A nuclear rotor with a frozen quasiparticle at spin 13/2: bounds from sums of squares

A rigid core with rotational constants a_k = 3, 6, 1 carries a fixed angular momentum j = (0, 0, 9/2). Its energy is Σ a_k (S_k − j_k)², less the constant 20.25. On the 14 states of S = 13/2, with [S_x, S_y] = iS_z,
H = 3 S_x² + 6 S_y² + S_z² − 9 S_z.
Bound the lowest eigenvalue E.

Bounds are rounded outwards (lower ones down, upper ones up). Gaps and percentages come from the printed numbers, unless stated otherwise.

A coherent state along the unit vector n has ⟨S_x²⟩ = 39 n_x² + 3.25, so ⟨H⟩ = 117 n_x² + 234 n_y² + 39 n_z² − 58.5 n_z + 32.5. At n = (0, 0, 1), E ≤ 13.00. At the unrounded minimum the curvatures of ⟨H⟩/S are 33.00 and 69.00, so harmonic fluctuations would lower its 13.000 by (√69.00 − √33.00)²/4, to 11.359 (uncertified). With m the projection on the unrounded best n, the states m = 11/2 and 9/2 lie 51.0 and 95.0 above m = 13/2, and |⟨13/2|H|9/2⟩| ≈ 13.2. Mixing m ≥ 9/2 gives E ≤ 11.188, m ≥ 5/2 gives E ≤ 11.101 and m ≥ −3/2 gives E ≤ 11.097.

Berezin–Lieb. H is an integral over coherent-state projectors, which resolve the identity, of a function found by S_x → 7.5 n_x and S_x² → 7.5·8 n_x² − 3.75. So E is at least that function's minimum on the sphere. The function is 180 n_x² + 360 n_y² + 60 n_z² − 67.5 n_z − 37.5. Adding −26.4 (n² − 1) and completing squares, E ≥ −37.5 + 26.4 − 33.75²/33.6 ≥ −45.01.

Real squares. Adding −0.36 times the Casimir S_x² + S_y² + S_z² = 48.75 gives H − 17.55 = 2.64 S_x² + 5.64 S_y² + 0.64 S_z² − 9 S_z. Completing each square, E ≥ 17.55 − 4.5²/0.64 ≥ −14.10. Equality would need the sharp values S_x = 0, S_y = 0 and S_z ≈ 7.03, against ΔS_x ΔS_y ≥ |⟨S_z⟩|/2 ≈ 3.515.

Complex squares are positive too, and bring in the commutators:
A = 2.416 S_x + 3.617 iS_y, A†A = 5.837056 S_x² + 13.082689 S_y² − 8.738672 S_z,
B = 0.416 S_z − 2.6915, B†B = 0.173056 S_z² − 2.239328 S_z + 7.24417225.
With −0.584 times the Casimir,
H − 28.47 = 2.416 S_x² + 5.416 S_y² + 0.416 S_z² − 9 S_z = A†A/2.416 + B†B/0.416 + r S_y² − 2.6915²/0.416,
where r = 5.416 − 3.617²/2.416 ≈ 0.00098 > 0. So E ≥ 28.47 − 2.6915²/0.416 ≥ 11.056.

Diagonalization gives E ≤ 11.09645, which is about 1.90 below the best coherent state's 13.000. Gaps are shares of that 1.90. The ground state's unrounded moments give ⟨A†A/2.416⟩ ≈ 0.00093, ⟨B†B/0.416⟩ ≈ 0.037 and ⟨r S_y²⟩ ≈ 0.0021. The harmonic estimate is too high by 14%. The best sums of squares of polynomials of degree d in the spin give these bounds, beside the (uncertified) moments of their dual solutions. Each row has its own certificate, which isn't printed, so d = 1 can beat the rounded squares above.
d | operators | E ≥ | gap | ⟨S_x²⟩ | ⟨S_y²⟩ | ⟨S_z²⟩ | ⟨S_z⟩ | time
1 | 4 | 11.05826 | 2.0% | 4.84 | 2.16 | 41.75 | 6.46 | 30 ms
2 | 9 | 11.09637 | 0.0042% | 4.79 | 2.17 | 41.78 | 6.46 | 60 ms
exact | – | 11.09644 | – | 4.79 | 2.18 | 41.78 | 6.46 | –

For other spins, with the linear terms multiplied by S/6.5, the energy, that scale and each method's gap are below. The row S = 13/2 uses the figures above, and the others unrounded ones.
S | E ≤ | scale | Berezin–Lieb | real squares | d = 1 | d = 2
3 | 9.09 | 0.953 | 2908% | 1205% | 1.8% | 0.052%
13/2 | 11.10 | 1.90 | 2953% | 1326% | 2.0% | 0.0042%
13 | −10.20 | 3.70 | 2940% | 1368% | 1.2% | ≤0.01%
26 | −150.30 | 7.31 | 2932% | 1390% | 0.66% | ≤0.01%